The first gap of a non-separable two-dimensional optical lattice, without searching the zone

An atom in the infinite continuum has H = −(∂x² + ∂y²) + V, of period 2π in each coordinate, with

V = −C₁ − 1.5 C₂ − 0.3 C₃ + 0.6 C₄
C₁ = cos x
C₂ = cos y
C₃ = cos x cos y
C₄ = cos 2x cos 2y

All quantities are dimensionless, and Eₙ(k) is the nth Bloch level. Bound Δ = min E₂(k) − max E₁(k).

Bounds are rounded outwards (lower ones down, upper ones up). Percentages and bounds on Δ come from the printed numbers.

First compare with separable potentials. For factors in [−1, 1], a product falls short of 1 by at most the sum of their shortfalls, and is at most the mean of their squares. Both bounds are exact at the origin:

−1 + cos x + cos y ≤ C₃ ≤ 1/2 + (1/4) cos 2x + (1/4) cos 2y
−1 + cos 2x + cos 2y ≤ C₄ ≤ 1/2 + (1/4) cos 4x + (1/4) cos 4y
V ≥ V₋ = −0.75 − cos x + 0.525 cos 2x − 1.5 cos y + 0.525 cos 2y
V ≤ V₊ = 0.6 − 1.3 cos x + 0.15 cos 4x − 1.8 cos y + 0.15 cos 4y

Their bands are sums of one-dimensional bands, whose edges are periodic or antiperiodic levels. Leaving out the constants:

axis | V₋: band 1 starts above | V₋: band 2 starts above | V₊: band 1 ends below
x | −0.323 | 0.429 | −0.553
y | −0.606 | 0.430 | −0.914

So E₁ ≤ 0.6 − 0.553 − 0.914 = −0.867 and, exciting along x, E₂ ≥ −0.75 + 0.429 − 0.606 = −0.927. These bounds overlap, so they don't decide whether there is a gap.

Next put walls at x, y = ±π. Every Bloch state is allowed by free (Neumann) walls, and every state within hard (Dirichlet) walls obeys any Bloch condition. So at all k, E₂ is at least the second free level N₂, and E₁ at most the first hard level D₁. The box's states separate by parity. Term by term V ≥ −(1×1 + 1.5×1 + 0.3×1 + 0.6×1) = −3.4, and subdividing the cell proves V ≥ v = −2.46.

The factor cosⁿ(x/2) vanishes on the walls, and has ⟨−∂x²⟩ = n²/(8n − 4) and ⟨cos hx⟩ = n!²/[(n − h)!(n + h)!]. The product with n = 2 and 3 has kinetic energy 1/3 + 9/20, and ⟨C₁⟩ = 2/3, ⟨C₂⟩ = 3/4, ⟨C₃⟩ = 1/2 and ⟨C₄⟩ = 1/20. So D₁ ≤ −1.128, which with the bound from V₋ gives Δ ≥ 0.201.

N₂ is the least of the second all-even free level and the other parities' lowest ones. To see how one is bounded, take the lowest that is odd only in x.

function | kinetic energy t | mean square
f₁ = sin(x/2) | 0.25 | 1/2
f₂ = sin(x/2) cos y | 1.25 | 1/4
f₃ = sin(3x/2) | 2.25 | 1/2
f₄ = sin(3x/2) cos y | 3.25 | 1/4
f₅ = sin(x/2) cos 2y | 4.25 | 1/4
f₆ = sin(3x/2) cos 2y | 6.25 | 1/4
f₇ = sin(5x/2) cos y | 7.25 | 1/4
f₈ = sin(5x/2) cos 2y | 10.25 | 1/4
f₉ = sin(3x/2) cos 3y | 11.25 | 1/4
f₁₀ = sin(5x/2) cos 3y | 15.25 | 1/4

C₁f₁ = −(1/2) f₁ + (1/2) f₃
C₂f₁ = f₂
C₃f₁ = −(1/2) f₂ + (1/2) f₄
C₄f₁ = −(1/2) f₆ + (1/2) f₈
Vf₁ = 0.5 f₁ − 1.35 f₂ − 0.5 f₃ − 0.15 f₄ − 0.3 f₆ + 0.3 f₈
C₁f₂ = −(1/2) f₂ + (1/2) f₄
C₂f₂ = (1/2) f₁ + (1/2) f₅
C₃f₂ = −(1/4) f₁ + (1/4) f₃ − (1/4) f₅ + (1/4) f₆
C₄f₂ = −(1/4) f₄ + (1/4) f₇ − (1/4) f₉ + (1/4) f₁₀
Vf₂ = −0.675 f₁ + 0.5 f₂ − 0.075 f₃ − 0.65 f₄ − 0.675 f₅ − 0.075 f₆ + 0.15 f₇ − 0.15 f₉ + 0.15 f₁₀

Orthogonal to f₁ and f₂, H ≥ t + v ≥ 2.25 − 2.46 = −0.21. So E = −0.62 is a lower bound if the Schur complement of H − E on f₁ and f₂ is nonnegative. Each other function lowers that by at most the product of its couplings over t + v − E, which leaves 1/2 × [[a, b], [b, c]], with
a = 1.37 − 0.25/0.41 − 0.01125/1.41 − 0.045/4.41 − 0.045/8.41 ≥ 0.736
c = 1.185 − 0.005625/0.41 − 0.21125/1.41 − 0.2278125/2.41 − 0.0028125/4.41 − 0.01125/5.41 − 0.01125/9.41 − 0.01125/13.41 ≥ 0.922
|b| = |−0.675 − 0.0375/0.41 − 0.04875/1.41 − 0.01125/4.41| ≤ 0.804
As a > 0 and ac ≥ b², this level is at least −0.62. That is above the −0.927 from V₋.

In large bases of sines and cosines, Ritz's method and a Schur complement, with V ≥ −2.46 on the omitted functions, give:

walls | first function | its energy | lowest level | second level
free | 1 | 0 | [−1.197, −1.196] | [0.691, 0.692]
free | sin(y/2) | 1 | [0.186, 0.187] | –
free | sin(x/2) | 0.75 | [−0.15037, −0.15036] | –
free | sin(x/2) sin(y/2) | 1.675 | [1.262, 1.263] | –
hard | cos(x/2) cos(y/2) | −0.825 | [−1.16359, −1.16358] | –

So N₂ ≥ −0.15037, from the sin(x/2) level, D₁ ≤ −1.16358, and Δ ≥ 1.01321. Conversely, E₂ ≤ −0.15036 at k = (1/2, 0) and E₁ ≥ −1.16359 at (1/2, 1/2), so Δ ≤ 1.01323. Reflected in the walls, a box's states are Bloch states, and here the walls lose nothing within the precision. Smaller bases, with at least one function for each level, fall short of that upper bound on Δ as follows.

kinetic energy up to | free functions | N₂ ≥ | D₁ ≤ | Δ ≥ | relative shortfall | time
1 | 6 | −1.63 | −0.82 | −0.81 | 180% | 23 ms
2.5 | 13 | −0.52 | −1.14 | 0.62 | 39% | 58 ms
5 | 22 | −0.172 | −1.154 | 0.982 | 3.1% | 54 ms
10 | 39 | −0.1512 | −1.1614 | 1.0102 | 0.30% | 59 ms
20 | 71 | −0.15038 | −1.16357 | 1.01319 | 0.0039% | 32 ms

Moving one pair of walls to 0 and 2π gives N₂ ≥ −1.174 and D₁ ≤ −0.139 for x; N₂ ≥ −1.187 and D₁ ≤ 0.212 for y. Each of these fails to separate the bands.